Choosing moments to bound the energy of a C₁₂H₁₂ non-Kekulé diradical with one square in the Hubbard model

The molecule is C₁₂H₁₂, with the SMILES [CH2]C(=C)C=CC1=C(C=C)C([CH2])=C1. Its 12 carbons, numbered in that order, have one π orbital each, and the 12 bonds are 1–2–3, 4–5–6–7–8–9, 10–11, 2–4, 6–12, 7–10 and 10–12. The Hamiltonian is H = −t Σ hᵢⱼ + U Σ nᵢ↑nᵢ↓, where hᵢⱼ = Σσ (c†ᵢσ cⱼσ + h.c.) hops along a bond. Here t = 1 and U = 1, so energies are in units of t.

E₀ is the lowest energy of this finite lattice model with 12 π electrons. Which of 10 families of constraints raise a lower bound on it most cheaply?

Bounds are rounded outwards (lower ones down, upper ones up). Unless stated otherwise, gaps and percentages come from the printed numbers.

The Hückel levels are ±2.3882, ±1.8528, ±1.2118, ±1.1067, ±0.4128 and 0 (twice), so 12 free electrons leave an open shell, with two in the two orbitals at 0, at a total of −13.94. With the interaction, the best determinant found, which breaks spin symmetry with |n↑ − n↓| up to 0.58, gives E₀ ≤ −11.192, and a Lanczos vector of spin 0 over 853,776 determinants gives E₀ ≤ −11.401. Their difference, 0.209, serves as the correlation energy.

A ground state makes the matrix ⟨A†B⟩ positive semidefinite for A, B in any list of operators, and has ⟨A†(Σnᵢ − 12)⟩ = 0, so the least ⟨H⟩ under these conditions is a lower bound. The first list has 1, cᵢσ, nᵢ, nᵢ↑nᵢ↓, cᵢ↑cᵢ↓, the spins Sᵢ and their adjoints. Averaging over spin rotations, particle–hole conjugation and the symmetry (1↔3) leaves 265 unknown moments, and the bound is −13.945, which up to rounding is no better than dropping the interaction. No state has the optimal moments found. They make atom 2 empty, single and double with probabilities p₀ = 0.000, p₁ = 1.000 and p₂ = 0.000, for which Cauchy–Schwarz limits √(⟨h₁₂⟩² + ⟨h₂₃⟩² + ⟨h₂₄⟩²) to √(8p₁)(√p₀ + √p₂) = 0.00, yet they have √(1.284² + 1.284² + 0.824²) = 1.99.

At atom 2 the equations of motion are
  [c₂↑, H] = −c₁↑ − c₃↑ − c₄↑ + n₂↓c₂↑,
  [n₂↓c₂↑, H] = n₂↓c₂↑ − (n₂↓c₁↑ − S⁻₂c₁↓ + c†₁↓c₂↑c₂↓) − (n₂↓c₃↑ − S⁻₂c₃↓ + c†₃↓c₂↑c₂↓) − (n₂↓c₄↑ − S⁻₂c₄↓ + c†₄↓c₂↑c₂↓).
They suggest some of these 10 candidates, each taken together with adjoints, spin-rotated images and i ↔ j:
- Hubbard operators: nᵢ↓cᵢ↑ on the 12 atoms
- bond hops: c†ᵢσ cⱼσ′ on the 12 bonds
- spin-dressed electrons: Sᶻᵢcⱼ↑ + S⁻ᵢcⱼ↓ on the 12 bonds
- pair-dressed holes: c†ⱼ↓cᵢ↑cᵢ↓ on the 12 bonds
- spin-3/2 operators: S⁺ᵢcⱼ↓ on the 12 bonds
- electron triples: cᵢ↑cᵢ↓cⱼ↑ on the 12 bonds
- distant pair dressings: c†ₖ↓cᵢ↑cᵢ↓ on the 14 pairs i, k two bonds apart
- distant pairs: cᵢσ cₖσ′ on the 14 pairs i, k two bonds apart
- three-site operators: the spin-½ parts of c†cc, one factor per atom, on the 16 connected triples
- two-site density matrices: ρ ⪰ 0 on the 12 bonds

Each round tries every candidate left. The table gives the share of the remaining gap that it closes, and in brackets the moments that it adds. Of those that close at least 2% and a third of the round's largest share, the best per added moment is kept. A row ends when its family is kept, and too large means over 3500 moments. We stop after six rounds. Figures for sets whose bounds aren't printed use unrounded values.

candidate | round 1 | round 2 | round 3 | round 4 | round 5 | round 6
Hubbard operators | 86% (81) | 79% (70)
bond hops | 68% (307) | 53% (307) | 3% (307) | 8% (292) | 7% (262)
spin-dressed electrons | 0% (208) | 54% (197) | 61% (297)
pair-dressed holes | 49% (183) | 25% (183) | 12% (283) | 16% (476)
spin-3/2 operators | 0% (137) | 7% (126) | 0% (126) | 11% (82) | 5% (82) | 1% (82)
electron triples | 0% (137) | 5% (126) | 0% (126) | 0% (126) | 4% (82) | 2% (82)
distant pair dressings | 0% (272) | 3% (272) | 15% (383) | 4% (607) | 18% (773) | 21% (744)
distant pairs | 0% (291) | 4% (291) | 0% (266) | 5% (266) | 4% (226) | 6% (196)
three-site operators | 0% (1613) | 11% (1613) | 12% (1960) | 44% (2604) | too large | too large
two-site density matrices | 34% (11)

round | added | moments | largest block | seconds for the kept set | E₀ ≥ | gap/correlation energy
1 | two-site density matrices | 276 | 12 | 0.08 | −13.092 | 809%
2 | Hubbard operators | 346 | 22 | 0.1 | −11.751 | 167%
3 | spin-dressed electrons | 643 | 44 | 0.2 | −11.539 | 66%
4 | pair-dressed holes | 1119 | 66 | 0.6 | −11.517 | 56%
5 | bond hops | 1381 | 66 | 1.0 | −11.509 | 52%
6 | distant pair dressings | 2125 | 91 | 2.8 | −11.486 | 41%

The spin-dressed electrons work together with the two-site density matrices: they raise the bound by under 0.001 in round 1, but by 0.905 in round 2. Once the Hubbard operators are in, the gain from spin-dressed electrons falls from 0.905 to 0.212. Leaving one family out of the final set multiplies its gap by 1.00 (two-site density matrices), 2.8 (Hubbard operators), 2.2 (spin-dressed electrons), 1.41 (pair-dressed holes), 1.13 (bond hops) and 1.27 (distant pair dressings).

Here are some uncertified moments of the optima found, beside the symmetry-averaged trial state's. Spin correlations are left out where the energy needn't fix them yet.

moment | round 1 | round 2 | round 6 | trial state
⟨n₁↑n₁↓⟩ | 0.052 | 0.093 | 0.129 | 0.140
⟨n₂↑n₂↓⟩ | 0.052 | 0.211 | 0.219 | 0.221
⟨n₄↑n₄↓⟩ | 0.079 | 0.175 | 0.199 | 0.207
⟨n₅↑n₅↓⟩ | 0.079 | 0.190 | 0.204 | 0.211
⟨n₆↑n₆↓⟩ | 0.044 | 0.191 | 0.212 | 0.219
⟨h₁₂⟩ | 1.221 | 1.254 | 1.240 | 1.254
⟨h₂₄⟩ | 0.995 | 0.846 | 0.869 | 0.828
⟨h₄₅⟩ | 1.455 | 1.517 | 1.528 | 1.568
⟨h₅₆⟩ | 1.098 | 0.991 | 0.989 | 0.952
⟨h₆₇⟩ | 0.878 | 0.869 | 0.893 | 0.889
⟨S₁·S₂⟩ | – | – | −0.205 | −0.202
⟨S₂·S₄⟩ | – | – | −0.102 | −0.079
⟨S₄·S₅⟩ | – | – | −0.291 | −0.296
⟨S₅·S₆⟩ | – | – | −0.123 | −0.105

The mean occupations per one-electron orbital, each rounded on its own, are:

level | round 1 | round 2 | round 6 | trial state
−2.3882 | 1.998 | 1.995 | 1.991 | 1.991
−1.8528 | 1.998 | 1.991 | 1.988 | 1.987
−1.2118 | 1.995 | 1.979 | 1.978 | 1.979
−1.1067 | 1.986 | 1.975 | 1.978 | 1.977
−0.4128 | 1.987 | 1.855 | 1.911 | 1.939
0.0000 | 1.000 | 1.000 | 1.000 | 1.000
0.4128 | 0.013 | 0.145 | 0.089 | 0.061
1.1067 | 0.014 | 0.025 | 0.022 | 0.023
1.2118 | 0.005 | 0.021 | 0.022 | 0.021
1.8528 | 0.002 | 0.009 | 0.012 | 0.013
2.3882 | 0.002 | 0.005 | 0.009 | 0.009

With the multipliers checked in interval arithmetic, the families kept give −11.486 ≤ E₀ ≤ −11.401. For other values of U, here is the bracket with the first list and Hubbard operators, and the share of it that one more family closes. Families that would need 1800 moments or more in the original model are left out.

U | 2 | 4 | 8 | 16
E₀ ≤ | −9.340 | −6.479 | −3.765 | −1.981
E₀ ≥ | −10.066 | −7.679 | −5.016 | −2.837
bond hops | 4% | 6% | 5% | 3%
spin-dressed electrons | 60% | 57% | 58% | 60%
pair-dressed holes | 8% | 7% | 4% | 2%
spin-3/2 operators | 0% | 0% | 0% | 0%
electron triples | 0% | 0% | 0% | 0%
distant pair dressings | 7% | 3% | 1% | 0.1%
distant pairs | 0% | 0% | 0% | 0%
two-site density matrices | 0% | 0% | 0% | 0%